The mixture A₄B₂C in a one-dimensional trap, with contact forces

Four bosons A of mass 2, two bosons B of mass 6 and one particle C of mass 3 move in ℝ, each with p²/2m + ½mx² (ħ = ω = 1). A pair at distance r has V = −0.2δ(r) for AA, V = −0.2δ(r) for AB, V = −0.4δ(r) for AC, V = −0.1δ(r) for BB and V = −0.3δ(r) for BC. E is the ground-state energy.

Bounds, including those on the pairs' levels, are rounded outwards (lower ones down, upper ones up). The gap and percentages come from the printed numbers.

The total mass is 8 + 12 + 3 = 23. Post's identity makes H − 1/2 a sum of pair terms ½wp² + ½kr² + V, with k = mm′/23 and w = (m + m′)²/(23mm′). For gδ(r) the lowest level is η√(wk), where 2Γ(¾ − η/2)/Γ(¼ − η/2) = −γ and γ = g/(w³k)^¼.
pair | number | k | w | √(wk) | γ | η | level ≥
AA | 6 | 4/23 | 4/23 | 0.1739 | −1.150 | −0.5278 | −0.0918
AB | 8 | 12/23 | 16/69 | 0.3478 | −0.70423 | −0.0269 | −0.0094
AC | 4 | 6/23 | 25/138 | 0.2174 | −2.0156 | −1.9745 | −0.4293
BB | 1 | 36/23 | 4/23 | 0.5217 | −0.3320 | 0.2863 | 0.1493
BC | 2 | 18/23 | 9/46 | 0.3913 | −1.0842 | −0.4443 | −0.1739
So E ≥ 0.5 − 6 × 0.0918 − 8 × 0.0094 − 4 × 0.4293 + 0.1493 − 2 × 0.1739 = −2.0417.

The internal kinetic energy of A₄ and B₂ can be reshared, since any normalized mix of pᵢ − P/N, pⱼ − P′/N′ and two species' relative momentum is conjugate to r, with P and P′ their total momenta. A share s from N bosons of total mass M gives like pairs w = 4s/M, and n unlike pairs √w = Σ√(s(N − 1)²/Mn) + √((M + M′)²/23MM′n). A gives 0.37 (was 8/23) to AA, 0.31 (was 12/23) to AB and 0.32 (was 3/23) to AC; B gives 0.45 (was 8/23) to AB, 0.3 (was 12/23) to BB and 0.25 (was 3/23) to BC (60 ms to optimize).
pair | w, rounded down | √(wk) | γ | η | level ≥
AA | 0.37 × 1/2 ≥ 0.18500 | 0.1794 | −1.0979 | −0.4614 | −0.0828
AB | [√(0.31 × 9/64) + √(0.45 × 1/96) + √(25/1104)]² ≥ 0.18296 | 0.308962 | −0.841201 | −0.165067 | −0.0510
AC | [√(0.32 × 9/32) + √(121/2208)]² ≥ 0.28525 | 0.2728 | −1.43395 | −0.9294 | −0.2536
BB | 0.3 × 1/3 ≥ 0.10000 | 0.3956 | −0.5028 | 0.1533 | 0.0606
BC | [√(0.25 × 1/24) + √(25/184)]² ≥ 0.22152 | 0.4164 | −0.9878 | −0.3281 | −0.1367
Now E ≥ 0.5 − 6 × 0.0828 − 8 × 0.0510 − 4 × 0.2536 + 0.0606 − 2 × 0.1367 = −1.6320.

From above take exp(−½Σar²), with a = 0.4 for AA, 0.96 for AB, 0.83 for AC, 2.2 for BB and 1.7 for BC. A pair has ⟨r²⟩ = (1/2)R and ⟨δ⟩ = 1/√(πR), where R is its resistance in a network of conductances a. Modes within A have stiffness 4 × 0.4 + 2 × 0.96 + 1 × 0.83 = 4.35 and within B have stiffness 4 × 0.96 + 2 × 2.2 + 1 × 1.7 = 9.94. Energies are rounded up.
pair | R | (1/4)a(1/m + 1/m′) | (1/4)kR | ⟨V⟩ | all such pairs
AA | 2/4.35 ≈ 0.4598 | 0.1000 | 0.0200 | −0.1664 | −0.2784
AB | (3/4)/4.35 + (1/2)/9.94 + 1/9.360 ≈ 0.3296 | 0.1600 | 0.0430 | −0.1965 | 0.0520
AC | (3/4)/4.35 + 1/5.677 ≈ 0.3486 | 0.1730 | 0.0228 | −0.3822 | −0.7456
BB | 2/9.94 ≈ 0.2012 | 0.1834 | 0.0788 | −0.1257 | 0.1365
BC | (1/2)/9.94 + 1/5.718 ≈ 0.2252 | 0.2125 | 0.0441 | −0.3566 | −0.2000
With the centre of mass, E ≤ −0.5355.

So −1.6320 ≤ E ≤ −0.5355. The gap 1.0965 is 22% of the trial state's Σ|⟨V⟩| = 4.94, and resharing closed 27% of Post's. Gaussians of the unrounded widths overshoot the reshared levels by totals of 0.2220 for AA, 0.2903 for AB, 0.3951 for AC, 0.0167 for BB and 0.1403 for BC, leaving 0.0321 for the trial state's extra kinetic energy and rounding.

Changing only AB gives:
V for AB | A's share to AB | Post | reshared | upper
0.2δ(r) | 0.12 | 0.275 | 1.058 | 2.154
−0.1δ(r) | 0.2 | −1.212 | −0.615 | 0.218
−0.4δ(r) | 0.48 | −4.445 | −4.154 | −2.256